Using the spin of an open shell in a 2-RDM bound: 5 electrons in 6 orbitals of ScAl⁺ at 2.75 Å

ScAl⁺, with its nuclei 2.75 Å apart along z. We keep 5 electrons in 6 localized ROHF/def2-TZVP orbitals of the quartet, and freeze the other 28. Filled in the mean field: 1 = s(Al). Half filled: 2 = σ(Sc–Al), 3 = πy(Sc–Al), 4 = πx(Sc–Al). Empty: 5 = πx*(Sc–Al), 6 = πy*(Sc–Al).

H = Σ h_pq E_pq + ½ Σ (pq|rs)(E_pq E_rs − δ_qr E_ps), where E_pq = a_p†a_q + b_p†b_q, and a and b annihilate up and down electrons. Our bounds are for this finite model, defined by these rounded integrals, with h_pq = h_qp, (pq|rs) = (qp|rs) = (rs|pq) and all others zero. All energies are in millihartree.
h11 = −1630, h22 = −1385, h33 = −1491, h44 = −1491, h55 = −1294, h66 = −1294, h12 = −114, h36 = −27, h45 = −27
(11|11) = 349, (11|22) = 287, (11|33) = 232, (11|44) = 232, (11|55) = 296, (11|66) = 296, (22|22) = 269, (22|33) = 247, (22|44) = 247, (22|55) = 251, (22|66) = 251, (33|33) = 423, (33|44) = 393, (33|55) = 231, (33|66) = 242, (44|44) = 423, (44|55) = 242, (44|66) = 231, (55|55) = 286, (55|66) = 258, (66|66) = 286
(12|12) = 62, (13|13) = 16, (14|14) = 16, (15|15) = 53, (16|16) = 53, (23|23) = 15, (24|24) = 15, (25|25) = 14, (26|26) = 14, (34|34) = 15, (35|35) = 4, (36|36) = 55, (45|45) = 55, (46|46) = 4, (56|56) = 14
(11|12) = −4, (11|36) = −34, (11|45) = −34, (22|36) = −4, (22|45) = −4, (33|12) = 59, (33|36) = 85, (33|45) = 77, (44|12) = 59, (44|36) = 77, (44|45) = 85, (55|12) = −10, (55|36) = −10, (55|45) = −16, (66|12) = −10, (66|36) = −16, (66|45) = −10
(12|36) = 18, (12|45) = 18, (13|16) = −23, (13|23) = 12, (13|26) = 2, (14|15) = −23, (14|24) = 12, (14|25) = 2, (15|24) = −7, (15|25) = −14, (16|23) = −7, (16|26) = −14, (23|26) = −4, (24|25) = −4, (34|35) = 4, (34|46) = 4, (34|56) = 6, (35|46) = 4, (35|56) = −3, (36|45) = 47, (46|56) = −3

How cheaply can we narrow the window on the energy E of the lowest quartet, and how much comes from its spin alone? The variational 2-RDM (two-electron reduced density matrix) lower bound, or bootstrap, is a semidefinite program. Its unknowns are the one- and two-body moments (expectation values), and it minimizes ⟨H⟩ under conditions that the true state meets. The moments that it finds, the minimizer, need not be those of any state. They can be taken real, and averaged over spin rotations and the changes of orbitals' signs that leave H unchanged. For an open shell, averaging over rotations makes the program smaller but the bound weaker. We start with the sum rules ⟨N⟩ = 5, ⟨E_pq N⟩ = 5⟨E_pq⟩ and ⟨S²⟩ = 15/4, and with ⟨O†O⟩ ≥ 0 for every O that removes two electrons (the P condition), adds two (Q) or moves one (G). Our plan from the start is to take the state with Sz = S in place of the average over rotations. In the first step we compare that with some cheap conditions, and then we set a target for the gap. At each later step we try further conditions, going on to larger ones, up to a limit, if none gains much. We shortlist them by their results, and from that list keep the cheapest that meets the target, or else the cheapest that gains at least half as much as the best.

For orbital 1, say, α1 = a1†a1, β1 = b1†b1, α1′ = 1 − α1, n1 = E11, m1 = 2 − n1, q1 = n1 − 1, S1 is its spin, and z1 and s1 project on zero and single occupation. A configuration lists the number of electrons in each orbital. The upper bound comes from a trial state, here the lowest quartet eigenvector, at −5049.520. Its main configurations, with their weights rounded down, are 211100 94.0%, 210011 1.3%, 011120 0.85%, 011102 0.85%, 121010 0.43%, 120101 0.43%. Numbers are computed in floating point unless they are called proved. Proved bounds are rounded outwards. Unproved energies and gains can be off by 1 in their last digit, as we round them so that they add up. Working uses the printed numbers, an expectation value given without working uses the unrounded moments, and a 0 may be a small number rounded.

Step 1. P, Q and G give −5067.497, which leaves a gap of 17.977. We show a few of the moments, rounded, in units of 10⁻³. We mostly pick ones that differ a lot from the trial state's, or that a test below depends on.
moment | meaning | trial state | minimizer
m1 | holes in s(Al) | 59 | 128
n5 | electrons in πx*(Sc–Al) | 49 | 104
z1 | s(Al) empty | 22 | 60
S1·S2 | spin correlation of s(Al) and σ(Sc–Al) | 0 | 23
S1·S3 | spin correlation of s(Al) and πy(Sc–Al) | 2 | 16
S1·S4 | spin correlation of s(Al) and πx(Sc–Al) | 2 | 16
E63E54 | electrons from πy(Sc–Al) to πy*(Sc–Al) and from πx(Sc–Al) to πx*(Sc–Al) | −114 | −247
Against the trial state, the minimizer changes the terms of H that move no electrons by +29.84. Among the others, it saves most on moving two electrons from πy(Sc–Al) and πx(Sc–Al) to πx*(Sc–Al) and πy*(Sc–Al) (−11.67), then an electron from πy(Sc–Al) to πy*(Sc–Al) (−10.46), then an electron from πx(Sc–Al) to πx*(Sc–Al) (−10.46).

In this step we search separately for inequalities that involve the total spin, and reserve up to two numbered tests for them, even if other kinds of test promise more. To find the other numbered tests, we scan thousands of simple inequalities at the minimizer, and pick a few that it breaks, favouring short ones with a large estimated gain.

(1) Let T = S1 + S2, the spin of s(Al) and σ(Sc–Al), and R = S − T. They must couple to spin 3/2, so T·S = ½(S² + T² − R²) is 0 if T² = 0, and otherwise has these ranges: T² = ¾, −¾ to 5/4; T² = 2, −3/2 to 5/2. So 1 + 2 T² − 2 T·S ≥ 0.
⟨T·R⟩ = ⟨S1·S3 + S1·S4 + S1·S5 + S1·S6 + S2·S3 + S2·S4 + S2·S5 + S2·S6⟩ = 16 + 16 + 4 + 4 + 237 + 237 + 15 + 15 = 544
With T·S = T² + T·R, ⟨1 + 2 T² − 2 T·S⟩ = ⟨1 − 2 T·R⟩ = 1000 − 2(544) = −88, which is impossible. The trial state gives 0.

(2) While s(Al) holds one electron, the other orbitals have spin 1 or 2, to make 3/2 in all. Then S1·S = ½(S² + S1² − (S − S1)²) is 5/4 or −¾. So S1·S ≤ (5/4) s1.
⟨S1·S⟩ = ⟨¾ s1 + S1·S2 + S1·S3 + S1·S4 + S1·S5 + S1·S6⟩ = ¾(9) + 23 + 16 + 16 + 4 + 4 ≈ 70
⟨(5/4) s1 − S1·S⟩ = (5/4)(9) − 70 ≈ −59, which is impossible. The trial state gives 0.

(3) The spin of σ(Sc–Al) can couple to s(Al) only while that holds one electron, and S1·S2 is −¾ in a singlet and ¼ in a triplet. So S1·S2 ≤ ¼ s1.
⟨¼ s1 − S1·S2⟩ = ¼(9) − 23 = −20.75, which is impossible. The trial state gives 4.

Erdahl's T1 condition is ⟨O†O + OO†⟩ ≥ 0 for any sum O of products of three annihilators. The three-body terms cancel. T2 is like T1, but for products of a creator followed by two annihilators. Three sets in braces give the orbitals for each of O's three factors. We can ask that a few orbitals have a positive reduced density matrix, with only the electron numbers and spins that the other orbitals can complete. Its higher moments are new unknowns, shared with any other condition on those orbitals.
A condition's cost is its number of Lagrange multipliers: one for an equation or inequality, and r(r + 1)/2 for each spin block with r rows, which makes 2034 for P, Q and G. Its least eigenvalue is that of its matrix at the current minimizer, in the moments' units, with a row for each distinct product of operators. Its gain is the rise in the bound when we add it and solve again. A density matrix has a row for each allowed state. Higher moments are chosen to make the least eigenvalue as large as possible, even where kept conditions share them.
Instead of averaging over rotations, we can take the member |ψ⟩ of the multiplet with Sz = S. Its up and down moments are then separate unknowns, the sum rules say that N↑ − 4, N↓ − 1 and S₊ = Σ a_p†b_p annihilate it, and each block has one change in Sz instead of one spin.
To search for good orbitals for a type of condition, we estimate the gains of many choices, solve with up to three of the most promising, and list the best. Other candidates may just take the orbitals of a numbered test. In all we solve with 14 conditions, and list 9.
condition | cost | least eigenvalue | gain
(2) alone | 1 | – | 1.454
(2) for every choice of orbitals | 6 | – | 2.299
density matrix of {1,2} | 14 | −12 | 2.264
(1) for every choice of orbitals | 15 | – | 0.852
(3) for every choice of orbitals | 30 | – | 1.880
T2 on {1,2,4}†{1}{2,4,5} | 216 | −34 | 3.335
density matrix of {3,4,5,6} | 372 | −1.8 | 7.651
T1 on {1,5}{1,4,6}{2,3,4,5,6} | 925 | −21 | 5.110
P, Q and G for Sz = S | 5772 | – | 17.326
Taking Sz = S gains most in this table, but we put a low cap on the others' cost. Adding all of T1 instead would gain 8.590 at a cost of 2695. As planned, we take Sz = S from now on, and the gap falls to 0.651. We set a target of 0.1.

Step 2. The unit is now 10⁻⁴.
moment | meaning | trial state | minimizer
q3q4 | excess electrons in πy(Sc–Al) times excess electrons in πx(Sc–Al) | 152 | 88
α3 − β3 | spin density of πy(Sc–Al) | 9735 | 9628
α4 − β4 | spin density of πx(Sc–Al) | 9735 | 9628
S1·S2 | spin correlation of s(Al) and σ(Sc–Al) | 0 | 35
E63E54 | electrons from πy(Sc–Al) to πy*(Sc–Al) and from πx(Sc–Al) to πx*(Sc–Al) | −1139 | −1304

(4) This tests the amplitude for moving two electrons from πy(Sc–Al) and πx(Sc–Al) to πx*(Sc–Al) and πy*(Sc–Al) with the T2 operators u = a6†b3a4, v = a3†b3a4 and w = a3†b3a5, writing (u,v) for ⟨u†v + vu†⟩.
(u,u) = ⟨β3α4α6′ + β3′α4′α6⟩ = ⟨α6 + β3α4 − β3α6 − α4α6⟩ = 444 + 25 − 73 − 249 = 147
(v,v) = ⟨α3′β3α4 + α3β3′α4′⟩ = ⟨α3 − α3β3 − α3α4 + β3α4⟩ = 9706 − 33 − 9606 + 25 = 92
(w,w) = ⟨α3′β3α5 + α3β3′α5′⟩ = ⟨α3 − α3β3 − α3α5 + β3α5⟩ = 9706 − 33 − 249 + 51 = 9475
(u,v) = ⟨a6†a3 − a6†a3β3 − a6†a3α4⟩ = −548 − (−15) − (−662) = 129
(u,w) = ⟨a5†a6†a4a3⟩ = 1310
(v,w) = ⟨−a5†a4α3 + a5†a4β3⟩ = −(−662) + (−13) = 649
For O = 9u − 4v − w, (O,O) = 81(147) + 16(92) + 9475 − 72(129) − 18(1310) + 8(649) = −4822, which is impossible. The trial state gives 663.

Spin-resolved P, Q and G count only the part of O|ψ⟩ whose spin equals its Sz = M ≥ 0. With O′ = [S₊, O] and O″ = [S₊, O′], its squared norm is ⟨O†O⟩ − ⟨O′†O′⟩/(2M + 2) + ⟨O″†O″⟩/(2(2M + 2)(2M + 3)).
We solve with 9 conditions, and list 7.
condition | cost | least eigenvalue | gain
(4) alone | 1 | – | 0.023
density matrix of {3,4,6} | 109 | – | 0.100
T1 on {1}{3,6}{4,5} | 176 | −97 | 0.401
T2 on {3,6}†{3}{4,5} | 176 | −50 | 0.030
spin-resolved P | 906 | 0 | 0.000
spin-resolved Q | 906 | 0 | 0.000
spin-resolved G | 3960 | −5.5 | 0.075
We keep T1 on {1}{3,6}{4,5}, and the gap falls to 0.250.

Step 3.
moment | meaning | trial state | minimizer
m1 | holes in s(Al) | 593 | 645
α3 − β3 | spin density of πy(Sc–Al) | 9735 | 9696
α4 − β4 | spin density of πx(Sc–Al) | 9735 | 9696
S1·S2 | spin correlation of s(Al) and σ(Sc–Al) | 0 | 10
E63E54 | electrons from πy(Sc–Al) to πy*(Sc–Al) and from πx(Sc–Al) to πx*(Sc–Al) | −1139 | −1195

Braces limit O to some orbitals.
We solve with 10 conditions, and list 7.
condition | cost | least eigenvalue | gain
density matrix of {3,5,6} | 109 | – | 0.013
T1 on {2}{5,6}{3,4,5,6} | 336 | −9.1 | 0.046
T1 on {2,3,5,6} | 620 | −6.5 | 0.025
spin-resolved Q | 906 | 0 | 0.000
spin-resolved P | 906 | 0 | 0.000
T1 on {1,2}{5,6}{3,4,5,6} | 1300 | −13 | 0.107
spin-resolved G | 3960 | −0.47 | 0.014
We keep T1 on {1,2}{5,6}{3,4,5,6}, and the gap falls to 0.143.

Step 4. The unit is now 10⁻⁵.
moment | meaning | trial state | minimizer
m1 | holes in s(Al) | 5930 | 6182
α5 − β5 | spin density of πx*(Sc–Al) | 2651 | 2837
α6 − β6 | spin density of πy*(Sc–Al) | 2651 | 2837
S1·S2 | spin correlation of s(Al) and σ(Sc–Al) | 0 | 34
E63E54 | electrons from πy(Sc–Al) to πy*(Sc–Al) and from πx(Sc–Al) to πx*(Sc–Al) | −11386 | −11777
Against the trial state, the minimizer changes the terms of H that move no electrons by +0.812. Among the others, it saves most on moving two electrons from πy(Sc–Al) and πx(Sc–Al) to πx*(Sc–Al) and πy*(Sc–Al) (−0.341), then an electron from s(Al) to σ(Sc–Al) (−0.181), then an electron from πy(Sc–Al) to πy*(Sc–Al) (−0.132).

T2′ extends T2 by letting each of its two squares add its own single annihilators, on any of the same orbitals, to O.
We solve with 13 conditions, and list 9.
condition | cost | least eigenvalue | gain
density matrix of {2,4,5} | 109 | – | 0.002
T1 on {2}{5,6}{3,4,5,6} | 336 | 2.0 | 0.000
T1 on {1,6}{3,6}{1,2,3} | 400 | −25 | 0.011
spin-resolved P | 906 | 0 | 0.000
spin-resolved Q | 906 | 0 | 0.000
T2 on {1,3,6}†{3,6}{2,3,6} | 1212 | −2.1 | 0.000
T2′ on {2,4,5} | 1896 | −0.21 | 0.000
T1 on {2,3,4,5,6} | 2660 | −56 | 0.047
spin-resolved G | 3960 | −2.1 | 0.005
The last addition has cut the gain of T1 on {2}{5,6}{3,4,5,6} from 0.046 to 0.000. We keep T1 on {2,3,4,5,6}, and the gap falls to 0.096.

That meets the target. All three spin-resolved conditions, in place of our additions, would leave 0.576. Leaving out each addition in turn would lose 0.021, 0.030 and 0.047. For comparison, P, Q and G for Sz = S would leave 0.000 with all of T1 at a cost of 8610, or 0.000 with all of T2′ at a cost of 109632.

For the conditions that we kept, the Lagrange multipliers write H as a constant plus terms with nonnegative expectation values (a sum-of-squares certificate, too long to print). Rounding them and the trial state, checking in exact arithmetic and rounding the result outwards proves −5049.617 ≤ E ≤ −5049.520.
Evaluating the certificate in the trial state shows where the remaining gap is, rounded so as to add up: 0.009 in P, 0.007 in Q, 0.072 in G, 0.001 in T1 on {1}{3,6}{4,5}, 0.004 in T1 on {1,2}{5,6}{3,4,5,6} and 0.003 in T1 on {2,3,4,5,6}.